The ⁵H terms of g⁸ with Coulomb repulsion on a sphere: a test of Hund's first rule by pair counting

Eight electrons occupy the 18 states of one l = 4 shell, without spin–orbit coupling. With n_λ the number of pairs of orbital angular momentum λ,
H = 100 n₀ + 17 n₁ + 20 n₂ − 7 n₃ − n₄ − 17 n₅ − 6 n₆ − 18 n₇ + 20 n₈,
scaled and rounded from Coulomb repulsion on a sphere's surface, less its monopole part. Bound E, the lowest of the 20 ⁵H terms, and compare it with the term that Hund's rules pick.

Bounds are rounded outwards (lower ones down, upper ones up), the certificate's collected terms down, and the distance to Hund's term up. Gaps and percentages come from the printed numbers.

Hund's term ⁹G occurs once and contains the determinant with m = 4, 3, 2, 1, 0, −1, −2, −3 up. That has n₁ = 7/3, n₃ = 49/9, n₅ = 77/9 and n₇ = 35/3, so E(⁹G) ≈ −353.89.

Minimizing ⟨H⟩ over mean n_λ ≥ 0, under conditions that every state obeys, bounds E from below. Of the 28 pairs, spin 2 makes Y = n₁ + n₃ + n₅ + n₇ = S(S + 1)/2 + 3·8·6/8 = 21 triplets. L = 5 fixes X = 2 n₁ + 6 n₂ + 12 n₃ + 20 n₄ + 30 n₅ + 42 n₆ + 56 n₇ + 72 n₈ at 30 + 8·6·20 = 990. So E ≥ −401.6, at n₅ = 240/13, n₆ = 7 and n₇ = 33/13. The squares of the charge and spin multipoles of rank k ≤ 8 can't be negative: G_k = 8 + 2 Σ R_k n_λ ≥ 0 and G′_k = 24 + 2 (Σ_(λ odd) − 3 Σ_(λ even)) R_k n_λ ≥ 0, with the 6j symbol R_k = 9(−1)^λ{4 4 λ; 4 4 k}. With v particles unpaired (the seniority), the quasi-spin Casimir gives n₀ = (8 − v)(12 − v)/36. The levels divide into 1 with v = 4, 8 with v = 6 and 11 with v = 8, so n₀ ≤ 8/9.

Each step imposes the violated condition that raises the bound most. Bounds come from the unrounded minima.
1. G₂ = 8 + (1540 n₀ + 1309 n₁ + 883 n₂ + 334 n₃ − 230 n₄ − 665 n₅ − 791 n₆ − 392 n₇ + 784 n₈)/770 is −16.4 there. Imposing G₂ ≥ 0 gives E ≥ −316.8, at n₃ ≈ 5.98, n₄ = 7, n₅ ≈ 2.42 and n₇ ≈ 12.60. In its place, G₆ (which was −4.9) would give −379.6, G′₅ (which was −5.5) would give −396.4 and G′₆ (which was −0.65) would give −398.6.
2. G₄ = 8 + (2002 n₀ + 1001 n₁ − 299 n₂ − 949 n₃ − 467 n₄ + 581 n₅ + 721 n₆ − 784 n₇ + 196 n₈)/1001 is −9.40 there. Imposing G₄ ≥ 0 gives E ≥ −283.7, at n₁ ≈ 1.24, n₃ ≈ 8.28, n₅ ≈ 1.88, n₆ = 7 and n₇ ≈ 9.61. In its place, G′₃ (which was −4.2) would give −314.8.
3. G′₄ = 24 − (6006 n₀ − 1001 n₁ − 897 n₂ + 949 n₃ − 1401 n₄ − 581 n₅ + 2163 n₆ + 784 n₇ + 588 n₈)/1001 is −4.17 there. Imposing G′₄ ≥ 0 gives E ≥ −283.0, at n₁ ≈ 1.41, n₃ ≈ 7.38, n₄ ≈ 0.878, n₅ ≈ 2.31, n₆ ≈ 6.12 and n₇ ≈ 9.90. In its place, G₃ (which was −0.38) would give −283.5.
Now all 16 hold. For a certificate, subtract the conditions with rounded multipliers, collect terms, and give all 28 pairs the lowest coefficient:
H ≥ H − 12.65 G₂ − 3.958 G₄ − 0.1698 G′₄ + 12.91 (Y − 21) − 0.005556 (X − 990)
≥ −402.549 + 67.802 n₀ + 4.266 n₁ + 6.490 n₂ + 4.269 n₃ + 4.276 n₄ + 4.272 n₅ + 4.277 n₆ + 4.271 n₇ + 6.044 n₈
≥ −402.549 + 28·4.266 ≥ −283.2. The unrounded certificate, which isn't printed, proves the stronger −283.0.

The best ⁵H vector in 148 determinants, with n_λ ≈ 0.04, 1.96, 0.43, 4.53, 1.82, 5.86, 3.57, 8.66, 1.14, gives E ≤ −241.9. Its excess of 41.3 over −283.2 comes from the certificate's terms (multiplier times value in the unrounded state), led by 12.65·1.35 for G₂ (41%), 3.958·4.18 for G₄ (40%), 63.536·0.0357 for n₀ (5%), 0.1698·12.6 for G′₄ (5%) and 1.778·1.14 for n₈ (5%). The linear program (4 ms) leaves a gap of 37% of 112.0, that vector's distance to ⁹G. For O cubic in the fermion operators, O†O + OO† ≥ 0 has no three-body part. These T1 and T2 conditions (0.1 s) raise the bound to −263.6 (gap 19%).
So 90.2 ≤ E − E(⁹G) ≤ 112.0, with the lower bound from the run with T1 and T2, whose own certificate isn't printed. The ⁵H terms obey Hund's first rule, as is proved from step 1 on.

Lower and upper bounds on the lowest term of each of these types, measured from ⁹G:
term | how many | linear program | + T1, T2 | at most
⁵P | 7 | 70.7 | 93.7 | 125.9
⁵D | 16 | 70.7 | 92.2 | 108.7
⁵F | 16 | 70.7 | 90.8 | 110.8
⁵G | 22 | 70.8 | 90.0 | 108.8
⁵H | 20 | 70.8 | 90.2 | 112.0
⁵I | 23 | 71.1 | 90.6 | 113.7
⁵K | 19 | 71.5 | 91.1 | 113.3
⁵L | 19 | 72.0 | 91.8 | 113.8
⁵M | 14 | 72.4 | 92.5 | 112.7